Slowest relaxation of a stirred mixture of 3 species

N particles react by
2A ⇌ A + B, k = 2 forward, 2 back
2A ⇌ A + C, k = 9 forward, 3 back
2A ⇌ B + C, k = 9 forward, 3 back
A + B ⇌ 2B, k = 3 forward, 3 back
A + C ⇌ B + C, k = 2 forward, 2 back
2B ⇌ 2C, k = 27 forward, 3 back
at rates k·nn′/N, or k·n(n − 1)/N for like reactants. Bound the master equation's least nonzero decay rate Δ, over all compositions, as N → ∞.

All bounds are rounded outwards (lower ones down, upper ones up). The percentage width comes from the printed bounds.

Write dp/dt = −Hp/N. Detailed balance holds at A:B:C = 1:1:3, so H is similar to a sum of positive terms hᵢⱼ, one for each pair of particles. Two particles: H = [[40,−2,−3,0,−3,0], [−4,5,0,−6,0,0], [−18,0,5,0,−2,0], [0,−3,0,60,0,−6], [−18,0,−2,0,5,0], [0,0,0,−54,0,6]] on AA,AB,AC,BB,BC,CC. So a pair term has norm at most 65.724.

Upper bounds. The fractions obey a′ = −29a² − ab + ac + 3b² + 8bc, b′ = 11a² + ab + 2ac − 57b² − 5bc + 6c², c′ = 18a² − 3ac + 54b² − 3bc − 6c². Near an equilibrium, linear observables are eigenfunctions up to an error of order 1/√N, so each nonzero eigenvalue x of the linearized dynamics is at least Δ. Its matrix is minus the Jacobian. For example, by composition A:B:C,
1:1:3 has [[56,−29,−9], [−29,128,−33], [−27,−99,42]]/5, x(5x² − 226x + 2109) = 0, so Δ ≤ (113 − 4√139)/5 ≤ 13.169.

Lower bounds. H² sums products of pair terms that coincide (≥ 0), share one particle (T) or are disjoint (R ≥ 0). If T + tR ≥ κH for n particles and some fixed t, averaging over the n-subsets of N particles gives T + tR(n − 3)/(N − 3) ≥ κH(N − 2)/(n − 2). For large N the left side is at most H², so Δ ≥ κ/(n − 2). For n = 3, κ is the least generalized eigenvalue away from the zero mode. On the class of connected states on which H acts:
AAA,AAB,AAC,ABB,ABC,ACC,BBB,BBC,BCC,CCC: H = [[120,−4,−6,0,−3,0,0,0,0,0], [−12,50,0,−10,−3,0,0,−6,0,0], [−54,0,50,0,−4,−6,0,0,−6,0], [0,−10,0,70,0,−6,−18,0,0,0], [−54,−18,−8,0,15,0,0,−10,0,0], [0,0,−18,−54,0,16,0,0,−4,0], [0,0,0,−6,0,0,180,0,−6,0], [0,−18,0,0,−5,0,0,70,0,−18], [0,0,−18,0,0,−4,−162,0,16,0], [0,0,0,0,0,0,0,−54,0,18]], T = [[9786,−446,−738,28,−240,36,0,54,36,0], [−1338,992,72,−630,−12,24,144,−432,0,108], [−6642,216,1190,324,−42,−114,972,28,−114,0], [84,−630,108,1388,18,−120,−3330,36,96,0], [−4320,−72,−84,108,306,24,0,−420,24,72], [972,216,−342,−1080,36,178,1620,0,−88,0], [0,48,108,−1110,0,60,21654,0,−780,0], [486,−1296,28,108,−210,0,0,1922,0,−396], [972,0,−342,864,36,−88,−21060,0,826,0], [0,972,0,0,108,0,0,−1188,0,216]], κ = −9.497
That proves nothing.

Lower bounds on Δ as n grows. Knabe's version uses only the n-particle gap ε and the pair term's norm, and the other columns are κ/(n − 2):
n | largest matrix | gap ε of H ≥ | Knabe (ε − 65.724)/(n − 2) | t = 0 | t = 1 | t = 100 | seconds
3 | 10 | 2.395 | none | fails (≈ −9.5) | fails (≈ −9.5) | fails (≈ −9.5) | 0.02
4 | 15 | 6.389 | none | fails (≈ −6.3) | fails (≈ −4.5) | 11.5 | 0.02
5 | 21 | 12.31 | none | fails (≈ −4.3) | fails (≈ −1.5) | 12.79 | 0.02
7 | 36 | 29.66 | none | fails (≈ −2.0) | 2.37 | 13.03 | 0.03
10 | 66 | 69.1 | 0.422 | fails (≈ −0.29) | 6.34 | 13.097 | 0.04
15 | 136 | 162 | 7.40 | 1.01 | 10.0 | 13.128 | 0.08
25 | 351 | 295.7 | 9.99 | 2.04 | 11.3 | 13.146 | 0.7

So 13.146 ≤ Δ ≤ 13.169, a width of 0.17% of the upper bound. A worst state (uncertified) at n = 25, t = 100 has mean composition 22:19:59%, against 20:20:60% for the best equilibrium above.